Sturmian bounds for H₇⁶⁺ as a centred trigonal prism

Nucleus 1 (charge 1) is at (0,0,0); nuclei 2–4 (charge 1) are at height z = 2.4, 2.4 from the z axis, at azimuths 0°, 120° and 240°; nuclei 5–7 (charge 1) are at height z = −2.4, 2.4 from the z axis, at azimuths 0°, 120° and 240°. They are held fixed. An electron in ℝ³, at distances r₁, …, r₇ from them, has H = −½Δ − 1/r₁ − … − 1/r₇ in atomic units. We enclose its ground energy E.

Bounds are rounded outwards (lower ones down, upper ones up), and the ratios Mv/v up for E's lower bound and down for its upper one. Gaps and percentages of −E come from the printed bounds.

The point group D₃h makes the sites within {2–7} equivalent. The table gives the distances Rᵢⱼ, the potential of the other charges Zⱼ, and ⟨H⟩ (rounded up) in each nucleus's own 1s orbital. Distances, overlaps and matrices are shown rounded, but used unrounded.
site | to 1 | to 2 | to 3 | to 4 | to 5 | to 6 | to 7 | Σ Zⱼ/Rᵢⱼ | 1s energy
1 | 0 | 3.39 | 3.39 | 3.39 | 3.39 | 3.39 | 3.39 | 1.77 | −2.25
2 | 3.39 | 0 | 4.16 | 4.16 | 4.8 | 6.35 | 6.35 | 1.30 | −1.79
Site 1 gives E ≤ −2.25, and merging all 7 units of charge gives E ≥ −24.5.

In the inner product of −½Δ + k²/2, k/rᵢ = Σₙ Pᵢₙ/n, where Pᵢₙ projects on the n² Sturmians of shell n about site i (hydrogen orbitals, all with exponent k). So H ≥ −k²/2 exactly when K = Σ ZᵢPᵢₙ/n is at most k (Birman–Schwinger). Past shell N, replacing 1/n by 1/(N+1) raises K and gives a lower bound on E, while replacing it by 0 gives an upper bound. As Σₙ Pᵢₙ = 1, either leaves a finite matrix.

For N = 1, K ≤ 3.5 + ½Σ ZᵢPᵢ₁, and that sum's nonzero eigenvalues are those of Mᵢⱼ = S(Rᵢⱼ)Zⱼ, with the overlap S(R) = (1+kR)e^(−kR). For a positive v, the top one lies between the least and greatest (Mv)ᵢ/vᵢ (Collatz–Wielandt). At k = 4.1, S(3.39) = 1.3×10⁻⁵ and the rest are under 0.0005. With v = 1 the greatest ratio is 1.001. So K ≤ 3.5 + 1.001/2 ≤ 4.1, and E ≥ −8.405.
For the upper bound, K ≥ Σ ZᵢPᵢ₁. At k = 1.22, S(3.39) = 0.082, S(4.16) = 0.038, S(4.8) = 0.020 and S(6.35) = 0.0038. Here are M, with its columns summed over equivalent sites, and a v:
M | 1 | 2–7 | v | Mv/v
1 | 1 | 0.491 | 2 | 1.245
2 | 0.082 | 1.103 | 1 | 1.266
So K reaches 1.245 ≥ 1.22, and E ≤ −0.7442.

More shells, with k tuned, give these bounds in interval arithmetic. Only functions invariant under D₃h are needed, as the ground state is positive.
N | functions | tail 7/(N+1) | lower | upper | gap/(−E) | time
1 | 2 | 7/2 | −8.01 | −0.77 | 318% | 40 ms
2 | 6 | 7/3 | −4.51 | −1.05 | 152% | 40 ms
3 | 14 | 7/4 | −3.15 | −1.42 | 76% | 40 ms
4 | 27 | 7/5 | −2.55 | −1.77 | 34% | 40 ms
6 | 72 | 1 | −2.32 | −2.21 | 4.8% | 50 ms
8 | 151 | 7/9 | −2.292 | −2.255 | 1.6% | 80 ms
12 | 447 | 7/13 | −2.281 | −2.269 | 0.53% | 0.4 s
16 | 990 | 7/17 | −2.2781 | −2.2734 | 0.21% | 2.3 s
20 | 1854 | 1/3 | −2.2773 | −2.2746 | 0.12% | 7.3 s
From N = 12 to 20 the gap falls like N^−2.9. The upper bound passes site 1's −2.25 by N = 8. An uncertified Ritz calculation in 301 Gaussians gives −2.2761.

A cut only misprices the weight beyond it. Here, uncertified, are the N = 20 trial state's weights ⟨Pᵢₙ⟩ in percent, the Gaussians' ⟨1/rᵢ⟩ = −∂E/∂Zᵢ, and the same derivative of the N = 2 lower bound.
site | n=1 | 2 | 3 | 4 | 5 | 6 | 7 | n>7 | ⟨1/rᵢ⟩ | at N=2
1 | 55.4 | 30.7 | 9.6 | 2.8 | 0.7 | 0.4 | 0.1 | 0.3 | 0.978 | 1.95
2 | 1.0 | 3.2 | 11.0 | 25.7 | 31.7 | 17.2 | 4.2 | 6.0 | 0.300 | 1.17
So ⟨−½Δ⟩ ≈ −2.276 + 0.978 + 6×0.300 ≈ 0.50. Cutting only some sites from 12 shells to 2 drops the lower bound from −2.281 to −4.501 for {2–7} (98% of −E) and −2.291 for {1} (0.44%).

Changing the charge of {2–7}, at N = 12:
charge | E
0.25 | [−0.9429, −0.9376]
0.5 | [−1.3865, −1.3790]
0.75 | [−1.8319, −1.8230]
1 | [−2.281, −2.269]
1.25 | [−2.737, −2.721]
1.5 | [−3.217, −3.180]
E is concave in it, with slope −6⟨1/r₂⟩. So the chords from 1 to 0.25 and 1.25 prove 0.29 ≤ ⟨1/r₂⟩ ≤ 0.312.